Is Seidl's plan optimal for three electrons with a softened Coulomb repulsion?

On a continuous line, the unit cells from x = 0 to 12 have constant densities ρ = A 0.05, B 0.05, C 0.05, D 0.1, E 0.2, F 0.35, G 0.75, H 0.75, J 0.35, K 0.2, L 0.1, M 0.05. Pairs at distance d repel with w = 1/√(d² + 9). V is the least mean repulsion of any plan, a joint distribution of the 3 positions with density ρ.

Bounds on V are rounded outwards (lower ones down, upper ones up), and percentages come from the printed numbers. Numbers after “at least” are rounded down, and those after “within” up, as is the constant κ.

With ∫xρ = 20.4 and ∫x²ρ = 151.40, the mean d² of a pair is at most (151.40 − 416.16/3) ≈ 12.7, which would need a fixed centre of mass. As w is falling and convex in d², V ≥ 0.644.

The running totals of ρ are 0.05, 0.1, 0.15, 0.25, 0.45, 0.8, 1.55, 2.3, 2.65, 2.85, 2.95, 3. Seidl's plan puts particles where they reach t, t + 1 and t + 2, for t uniform in (0, 1), moving linearly through
t | positions | repulsion, at the unrounded positions
0 | 0, 6.27, 7.6 | 0.571
0.05 | 1, 6.33, 7.67 | 0.605
0.1 | 2, 6.4, 7.73 | 0.647
0.15 | 3, 6.47, 7.8 | 0.699
0.25 | 4, 6.6, 7.93 | 0.759
0.3 | 4.25, 6.67, 8 | 0.772
0.45 | 5, 6.87, 8.43 | 0.798
0.55 | 5.29, 7, 8.71 | 0.798
0.65 | 5.57, 7.13, 9 | 0.798
0.8 | 6, 7.33, 9.75 | 0.772
0.85 | 6.07, 7.4, 10 | 0.759
0.95 | 6.2, 7.53, 11 | 0.699
1 | 6.27, 7.6, 12 | 0.647
Integrating over t gives V ≤ 0.7452670. The plan would be optimal if w were convex in d, but w is concave below d ≈ 2.12. The tangent at d = 3.82 stays under w down to 0, and using it on that stretch makes w convex and gives V ≥ 0.7233163. The two differ because neighbours come within 1.34.

A plan on cell centres becomes a continuous one, with the same distances, when all particles slide together across their cells. This one gives V ≤ 0.7476:
probability | cells | d | repulsion, rounded
0.05 | AHH | 7, 7, 0 | 0.1313 + 0.1313 + 0.3333 = 0.5959
0.05 | BHH | 6, 6, 0 | 0.1491 + 0.1491 + 0.3333 = 0.6315
0.05 | CHH | 5, 5, 0 | 0.1715 + 0.1715 + 0.3333 = 0.6763
0.1 | DHH | 4, 4, 0 | 0.2000 + 0.2000 + 0.3333 = 0.7333
0.05 | EHH | 3, 3, 0 | 0.2357 + 0.2357 + 0.3333 = 0.8047
0.15 | EHJ | 3, 4, 1 | 0.2357 + 0.2000 + 0.3162 = 0.7519
0.2 | FGJ | 1, 3, 2 | 0.3162 + 0.2357 + 0.2774 = 0.8293
0.15 | FGK | 1, 4, 3 | 0.3162 + 0.2000 + 0.2357 = 0.7519
0.05 | GGK | 0, 3, 3 | 0.3333 + 0.2357 + 0.2357 = 0.8047
0.1 | GGL | 0, 4, 4 | 0.3333 + 0.2000 + 0.2000 = 0.7333
0.05 | GGM | 0, 5, 5 | 0.3333 + 0.1715 + 0.1715 = 0.6763

For a lower bound, take any plan and round each coordinate up or down at random, independently and without bias, to a mesh of spacing h. That adds a variance of h²/6 on average, so if w″ ≤ κ the repulsion rises by at most κh²/6 for each pair, or κh²/2 in all. Here w″ peaks at d² = 13.5, and κ = 0.0075 suffices. Whatever the plan, each cell's weight goes equally to its ends, giving node occupations m. So for any potential u on the nodes, the rounded plan costs at least the mesh bound, Σmu + min(repulsion − Σu), minimized over all their configurations. For h = 1, with an optimal u rounded:
x = 0, 1, 2, 3, 4, 5, 6, 7, 8, 9, 10, 11, 12: m = 0.025, 0.05, 0.05, 0.075, 0.15, 0.275, 0.55, 0.75, 0.55, 0.275, 0.15, 0.075, 0.025; u = 0, 0.0345, 0.0747, 0.1257, 0.1899, 0.2672, 0.3359, 0.3545, 0.3299, 0.2553, 0.1839, 0.1197, 0.0688
Rounded down, Σmu is 0.85740 and the minimum is −0.12241, with particles at 6, 7 and 12.

Finer meshes, with upper bounds from sliding plans across cells of side h (the best of which stands for V in gap/V), give
h | nodes | mesh bound | κh²/2, rounded up | V ≥ | V ≤ | gap/V | time
1 | 13 | 0.7349 | 0.0038 | 0.7311 | 0.7476 | 2.2% | 0.01 s
1/2 | 25 | 0.7392 | 0.0010 | 0.7382 | 0.7422 | 0.54% | 0.01 s
1/4 | 49 | 0.74037 | 0.00024 | 0.74013 | 0.74110 | 0.13% | 0.04 s
1/8 | 97 | 0.740658 | 0.000059 | 0.740599 | 0.740835 | 0.032% | 0.1 s
1/16 | 193 | 0.740721 | 0.000015 | 0.740706 | 0.740767 | 0.0082% | 0.7 s
1/32 | 385 | 0.7407386 | 0.0000037 | 0.7407349 | 0.7407498 | 0.0020% | 5 s

In the finest mesh plan, particles can coincide, and the centre of mass has variance 0.62, against 0.92 in Seidl's. A particle's mean distance to its nearest neighbour, by its cell, is (uncertified)
cell | A | B | C | D | E | F | G | H | J | K | L | M
Seidl's plan | 5.80 | 4.87 | 3.93 | 3.03 | 2.23 | 1.60 | 1.40 | 1.40 | 1.60 | 2.23 | 3.03 | 3.93
mesh plan | 6.04 | 5.12 | 4.39 | 3.97 | 2.85 | 1.45 | 0.77 | 0.73 | 1.47 | 3.03 | 3.80 | 4.32

The best of these bounds are 0.7407349 ≤ V ≤ 0.7407498, so Seidl's plan is too high by at least 0.60%. Changing the range in w = 1/√(d² + s), and taking the better of the mesh h = 1/16 and the bounds from Seidl's plan:
s | V ≥ | V ≤ | Seidl's plan | which is
1 | 1.1832 | 1.1833 | 1.1833 | optimal, as the tangent at d = 1.28 leaves w unchanged at all its distances
4 | 0.93097 | 0.93111 | 0.93111 | within 0.016%, but not proved optimal
25 | 0.51509 | 0.51512 | 0.52008 | too high by at least 0.96%
81 | 0.313693 | 0.313699 | 0.315894 | too high by at least 0.69%